Lowest level of a polyomino of 17 squares with hard, attractive and free walls

· · A · B ·
· C D E F ·
G H I J K L
M N O P Q ·

In the union of these 17 unit squares, a particle has the energy ∫|∇ψ|² + ∮αψ², so that ∂ψ/∂n + αψ = 0 on the boundary. Here α = 0 (free, or Neumann) along the bottom of MNOPQ; α = −1.5 along the left of C and the top of B; and α = ∞ (hard, ψ = 0) on every other wall. Bound the lowest eigenvalue λ, in the continuum, and decide its sign. Also bound s = ∫ψ² over the walls with α = −1.5, for the normalized ground state.

Bounds are rounded outwards (lower ones down, upper ones up). Gaps and the bounds on s come from the printed numbers.

Along a straight run of squares, the energy per unit probability is at least the lowest level of an interval with the same length and end coefficients.

direction | runs | length | α at the ends | level ≥
along x | A, B | 1 | ∞, ∞ | 9.869
along x | CDEF | 4 | −1.5, ∞ | −2.250
along x | GHIJKL | 6 | ∞, ∞ | 0.274
along x | MNOPQ | 5 | ∞, ∞ | 0.394
along y | ADIO | 4 | 0, ∞ | 0.154
along y | BFKQ | 4 | −1.5, 0 | −2.251
along y | CHN, EJP | 3 | 0, ∞ | 0.274
along y | GM | 2 | 0, ∞ | 0.616
along y | L | 1 | ∞, ∞ | 9.869

No square's two runs are cheaper than F's, so slicing gives λ ≥ −4.501.

From above, try a piecewise bilinear ψ with these corner values:

 ·  ·  0  0  0  0  ·
 ·  0  0  0  0  0  ·
 0  0  8  9  6  0  0
 0  9 15 16 10  0  0
 0 11 18 19 12  0  ·

Summed over A to Q, ∫|∇ψ|² = (0 + 0 + 256 + 436 + 360 + 144 + 324 + 682 + 300 + 312 + 424 + 0 + 610 + 292 + 60 + 292 + 736)/6 = 2614/3 and ∫ψ² = (0 + 0 + 256 + 868 + 684 + 144 + 324 + 2644 + 5334 + 3936 + 784 + 0 + 1204 + 6466 + 10434 + 7456 + 1456)/36 = 20995/18. The integral of ψ² is 0 where α = −1.5. So λ ≤ 15684/20995 ≤ 0.7471.

Hersch's method gives each shared edge its own number p, and adds p∫ψ² over that edge to the energy on one side and −p∫ψ² on the other, which changes nothing in total. Each square then separates into intervals with these Robin coefficients at their ends (α at walls), and λ is at least the lowest square's level. The table gives each interval's two coefficients and its ground state, with rounded constants and coordinates measured within the square, and adds up the exact levels, each rounded down.

square | x ends: ground state | y ends: ground state | level ≥
A | (∞, ∞): sin(πx) | (−3.06, ∞): sinh(3.05(1−y)) | 9.869 − 9.280 = 0.589
B | (∞, ∞): sin(πx) | (−3.01, −1.5): cosh(3.05(1−y) − 0.54) | 9.869 − 9.302 = 0.567
C | (−1.5, −0.08): cosh(1.63(1−x) − 0.049) | (0.4, ∞): sin(1.79(1−y)) | −2.664 + 3.206 = 0.542
D | (0.08, 0.51): cos(0.724x − 0.11) | (−0.74, 3.06): sin(0.177(1−y) + 0.058) | 0.523 + 0.031 = 0.554
E | (−0.51, 0.58): sinh(0.470(1−x) + 1.1) | (−0.73, ∞): sin(0.876(1−y)) | −0.221 + 0.767 = 0.546
F | (−0.58, ∞): sin(1.08(1−x)) | (−1, 3.01): sinh(0.780(1−y) + 0.27) | 1.159 − 0.609 = 0.550
G | (∞, −1.58): sinh(1.40x) | (0.02, ∞): sin(1.58(1−y)) | −1.956 + 2.507 = 0.551
H | (1.58, 0.11): cos(1.08x − 0.97) | (−0.17, −0.4): cosh(0.784y − 0.22) | 1.156 − 0.615 = 0.541
I | (−0.11, 0.26): cos(0.340x + 0.31) | (−0.13, 0.74): cos(0.652y + 0.20) | 0.115 + 0.424 = 0.539
J | (−0.26, 0.8): sin(0.530(1−x) + 0.58) | (−0.24, 0.73): cos(0.520y + 0.43) | 0.280 + 0.269 = 0.549
K | (−0.8, 3.06): sinh(0.328(1−x) + 0.11) | (−0.06, 1): cos(0.814y + 0.074) | −0.108 + 0.662 = 0.554
L | (−3.06, ∞): sinh(3.05(1−x)) | (∞, ∞): sin(πy) | −9.280 + 9.869 = 0.589
M | (∞, −0.8): sin(0.759x) | (0, −0.02): cosh(0.142y) | 0.576 − 0.021 = 0.555
N | (0.8, −0.19): cos(0.616x − 0.91) | (0, 0.17): cos(0.401y) | 0.378 + 0.160 = 0.538
O | (0.19, 0.24): cos(0.644x − 0.29) | (0, 0.13): cos(0.353y) | 0.414 + 0.124 = 0.538
P | (−0.24, 0.83): cos(0.570x + 0.40) | (0, 0.24): cos(0.471y) | 0.325 + 0.221 = 0.546
Q | (−0.83, ∞): sin(0.702(1−x)) | (0, 0.06): cos(0.243y) | 0.492 + 0.058 = 0.550

Hence λ ≥ 0.538, set by N and O. Subdividing tightens this. Each row below uses the optimal p on its grid for the lower bound, and Rayleigh–Ritz with piecewise biquadratic functions for the upper one. The best trial state's kinetic energy is 0.704. Graded parts grow as 1:3:5:… from both ends.

parts per side | numbers p | functions | lower | upper | gap/kinetic energy | time
1 | 23 | 58 | 0.543 | 0.682 | 20% | 7 ms
2 equal | 114 | 254 | 0.594 | 0.672 | 11% | 20 ms
4 graded | 500 | 1054 | 0.631 | 0.662 | 4.4% | 40 ms
8 graded | 2088 | 4286 | 0.645 | 0.658 | 1.8% | 0.2 s
16 graded | 8528 | 17278 | 0.6511 | 0.6559 | 0.68% | 0.8 s

The attraction is too weak to pull λ below zero, which the printed certificate is the first to prove.

If α = −1.5 is changed to β, the old ground state shows that the new level is at most 0.6559 + (β + 1.5)s.

β | lower | upper | hence
−2.25 | 0.538 | 0.578 | s ≤ 0.158
−1.65 | 0.6424 | 0.6509 | s ≤ 0.0900
−1.35 | 0.6545 | 0.6605 | nothing
−0.75 | 0.6661 | 0.6701 | s ≥ 0.0136

The best biquadratic trial state has s = 0.0319, with 100.0% along the left of C and <0.1% along the top of B.